Ground-state positivity for the Ising model in a tilted field on a star with three arms

Each site has a spin ½ with Pauli matrices X, Y, Z, and a string is a product of these. Without a trial state, bound ⟨O⟩ from below in every ground state, for
  (a) H = 4Z₁Z₂ + 4Z₁Z₃ + 4Z₁Z₄ − 2X₁ − 2X₂ − 2X₃ − 2X₄ − Z₁ − Z₂ − Z₃ − Z₄
    O = −Z₁Z₃
  (b) H = Z₁Z₂ + Z₁Z₃ + Z₁Z₄ − 4X₁ − 4X₂ − 4X₃ − 4X₄ − Z₁ − 2Z₂ − 2Z₃ − 2Z₄
    O = X₄

Lower bounds are rounded down. Percentages come from the rounded numbers as printed.

(a) No operator A can lower a ground state's energy E₀, so ⟨A†[H, A]⟩ = ⟨A†(H − E₀)A⟩ ≥ 0. Write Re for the Hermitian part. Squares have nonnegative means in any state. A commutator with H has mean 0 in any eigenstate. Take
  A₁ = 9Y₃ + 6iZ₁X₃ + 8iZ₃ + Z₁Y₃
    [H, A₁] = −70iZ₁X₃ − 80Y₃ + 10iX₃ − 24Y₁X₃ + 4iY₁Y₃ − 36iZ₃ − 4iZ₁Z₃ + 12Z₁Y₃
    Re(A₁†[H, A₁]) = −1416 − 1100Z₁Z₃ + 92Z₃ + 148X₁ + 968X₃ − 24Z₁X₃ + 56Z₁ − 192Y₁Y₃ + 48X₁Z₃
  A₂ = 5 − 6X₃ − Z₃ + 4iZ₁Y₃
    A₂†A₂ = 78 − 60X₃ − 10Z₃ + 48Z₁Z₃ − 8Z₁X₃
  A₃ = 2Z₁Z₃ + 2X₁ − Z₃ − 3iY₁Z₃
    A₃†A₃ = 18 − 4Z₁ − 12X₁ − 4X₁Z₃ + 12Z₁Z₃
  i[H, Z₁Y₃]/2 = 4X₃ − 2Y₁Y₃ + 2Z₁Z₃ − Z₁X₃, whose mean is 0
Let W = Re(A₁†[H, A₁]) + 9A₂†A₂ + 12A₃†A₃ − 98(i[H, Z₁Y₃]/2), and compare it with O term by term:
operator | coefficient in W | in 720·O
Z₁Z₃ | −1100 + 9·48 + 12·12 − 98·2 = −720 | −720
Z₃ | 92 + 9·(−10) = 2 | 0
X₁ | 148 + 12·(−12) = 4 | 0
X₃ | 968 + 9·(−60) − 98·4 = 36 | 0
Z₁X₃ | −24 + 9·(−8) − 98·(−1) = 2 | 0
Z₁ | 56 + 12·(−4) = 8 | 0
Y₁Y₃ | −192 − 98·(−2) = 4 | 0
X₁Z₃ | 48 + 12·(−4) = 0 | 0
1 | −1416 + 9·78 + 12·18 = −498 | 0
So 720·O = W + 498 − 2Z₃ − 4X₁ − 36X₃ − 2Z₁X₃ − 8Z₁ − 4Y₁Y₃. As ⟨W⟩ ≥ 0 and no string's mean exceeds 1 in size, ⟨O⟩ ≥ (498 − 2 − 4 − 36 − 2 − 8 − 4)/720 = 221/360 ≥ 0.6138.

Numerically (uncertified) the mean is 0.903, of which the bound proves 68%.

(b) Take
  A₁ = 5Z₄ − 4iY₄
    [H, A₁] = −8Z₁X₄ + 40iY₄ − 32Z₄ + 16X₄
    Re(A₁†[H, A₁]) = −320 − 32Z₁Z₄ + 328X₄ + 64Z₄
  A₂ = 2X₄ + 2Z₁Z₄ − Z₄ − 4iZ₁Y₄
    A₂†A₂ = 25 + 16Z₁Z₄ − 4Z₁ − 16X₄ + 8Z₁X₄
  i[H, Y₄]/2 = Z₁X₄ + 4Z₄ − 2X₄, whose mean is 0
Let W = Re(A₁†[H, A₁]) + 2A₂†A₂ − 16(i[H, Y₄]/2):
operator | in W | in 328·O
X₄ | 328 + 2·(−16) − 16·(−2) = 328 | 328
Z₁Z₄ | −32 + 2·16 = 0 | 0
Z₄ | 64 − 16·4 = 0 | 0
Z₁ | 2·(−4) = −8 | 0
Z₁X₄ | 2·8 − 16 = 0 | 0
1 | −320 + 2·25 = −270 | 0
So 328·O = W + 270 + 8Z₁. Thus ⟨O⟩ ≥ (270 − 8)/328 = 131/164 ≥ 0.7987.

Numerically the mean is 0.887, of which the bound proves 90%.